Landau levels with both Rashba and Dresselhaus coupling

An electron in the continuum plane has H = ½π² + 0.2(σ_xπ_y − σ_yπ_x) + ½(σ_xπ_x − σ_yπ_y) − 0.1σ_z, with π = p + ½(−y, x) for a field B = 1, Pauli matrices σ and ħ = m = e = 1. With n the Landau index, the parity (−1)ⁿσ_z is conserved. Enclose E, the third Landau level of parity −1.

Bounds, including intermediate ones, are rounded outwards (lower ones down, upper ones up). Relative gaps and percentages come from the printed numbers.

The state (n, σ_z) has energy (n + ½) − 0.1σ_z. The Rashba term joins (n, ↑) to (n + 1, ↓), with the squared element 2·1·0.2²(n + 1) = 0.08(n + 1). The Dresselhaus term joins (n, ↓) to (n + 1, ↑), with ½(n + 1). The sector is a chain with energies aᵢ and bonds bᵢ from i to i + 1:
i | n, spin | aᵢ | bᵢ²
0 | 0, ↓ | 0.6 | 0.5
1 | 1, ↑ | 1.4 | 0.16
2 | 2, ↓ | 2.6 | 1.5
3 | 3, ↑ | 3.4 | 0.32
4 | 4, ↓ | 4.6 | 2.5
5 | 5, ↑ | 5.4 | 0.48
6 | 6, ↓ | 6.6 | 3.5
7 | 7, ↑ | 7.4 | 0.64
8 | 8, ↓ | 8.6 | 4.5
9 | 9, ↑ | 9.4 | 0.8

Cutting the chain gives upper bounds. For lower bounds, Cauchy–Schwarz trades each bond b of the tail for shifts −w and −b²/w of its two sites. If the tail then stays above ε, there are at most as many levels below ε as negative pivots dᵢ = aᵢ − ε − bᵢ²/dᵢ₊₁.

Keep 4 sites, with w alternating between 0.18 and 0.78 from b₃ on. Site 4 becomes 4.6 − 0.78 − 0.32/0.18 ≥ 2.042, and site 5 becomes 5.4 − 0.18 − 2.5/0.78 ≥ 2.014. Every two sites these rise by 1.1 and 0.72. At ε = 2.005:
  d₃ = 1.395 − 0.18 ≈ 1.215
  d₂ = 0.595 − 1.5/1.215 ≈ −0.63957
  d₁ = −0.605 + 0.16/0.63957 ≈ −0.35483
  d₀ = −1.405 + 0.5/0.35483 ≈ 0.0041
With two negative pivots, E ≥ 2.005. The plain cut at ε = 2.041 has
  d₃ = 1.359
  d₂ = 0.559 − 1.5/1.359 ≈ −0.54475
  d₁ = −0.641 + 0.16/0.54475 ≈ −0.34729
  d₀ = −1.441 + 0.5/0.34729 ≈ −0.0013
With three negative pivots, E ≤ 2.041.

Keep 8 sites, with w alternating between 0.11 and 0.62 from b₇ on. Site 8 becomes 8.6 − 0.62 − 0.64/0.11 ≥ 2.1618181, and site 9 becomes 9.4 − 0.11 − 4.5/0.62 ≥ 2.0319354. Every two sites these rise by 0.55 and 0.39. At ε = 2.0064961:
  d₇ = 5.3935039 − 0.11 ≈ 5.2835039
  d₆ = 4.5935039 − 3.5/5.2835039 ≈ 3.93106472
  d₅ = 3.3935039 − 0.48/3.93106472 ≈ 3.271399576
  d₄ = 2.5935039 − 2.5/3.271399576 ≈ 1.829304987
  d₃ = 1.3935039 − 0.32/1.829304987 ≈ 1.2185740757
  d₂ = 0.5935039 − 1.5/1.2185740757 ≈ −0.6374430157
  d₁ = −0.6064961 + 0.16/0.6374430157 ≈ −0.355493271
  d₀ = −1.4064961 + 0.5/0.355493271 ≈ 0.00000028
With two negative pivots, E ≥ 2.0064961. The plain cut at ε = 2.0064980 has
  d₇ = 5.393502
  d₆ = 4.593502 − 3.5/5.3935 ≈ 3.944573
  d₅ = 3.393502 − 0.48/3.944573 ≈ 3.2718158
  d₄ = 2.593502 − 2.5/3.2718158 ≈ 1.8294003
  d₃ = 1.393502 − 0.32/1.8294003 ≈ 1.21858129
  d₂ = 0.593502 − 1.5/1.21858129 ≈ −0.63743763
  d₁ = −0.606498 + 0.16/0.63743763 ≈ −0.35549305
  d₀ = −1.406498 + 0.5/0.35549305 ≈ −0.00000074
With three negative pivots, E ≤ 2.0064980.

In exact arithmetic, with gaps relative to the cyclotron energy 1:
sites | first w | lower | upper | relative gap | seconds
3 | 1.3 | 1.99 | 2.75 | 0.76 | 0.03
4 | 0.18 | 2.005 | 2.041 | 0.036 | 0.04
5 | 0.77 | 2.006 | 2.017 | 0.011 | 0.03
6 | 0.13 | 2.00646 | 2.00699 | 5.3e-4 | 0.03
8 | 0.11 | 2.0064961 | 2.0064980 | 1.9e-6 | 0.03
10 | 0.103 | 2.0064961821 | 2.0064961848 | 2.7e-9 | 0.04

The eigenstate's weights on sites 0 to 7 are about 0.1208, 0.4781, 0.1883, 0.1902, 0.0182, 0.0042, 1.3e-4 and 1.7e-5 (uncertified). They give ⟨σ_z⟩ ≈ 0.345. Second-order perturbation theory from site 2 gives 2.6 + 0.16/1.2 − 1.5/0.8 ≈ 0.858, which is below the best lower bound by 115% of 1.

The first three levels of each parity:
parity | level | lower | upper
+1 | 1 | 0.30038 | 0.30039
+1 | 2 | 0.97429 | 0.97430
+1 | 3 | 2.36379 | 2.36380
−1 | 1 | 0.16605 | 0.16606
−1 | 2 | 1.46203 | 1.46204
−1 | 3 | 2.00649 | 2.00650
The ground level has parity −1, and the first gap lies between 0.13432 and 0.13434, against 0.2 without spin–orbit coupling.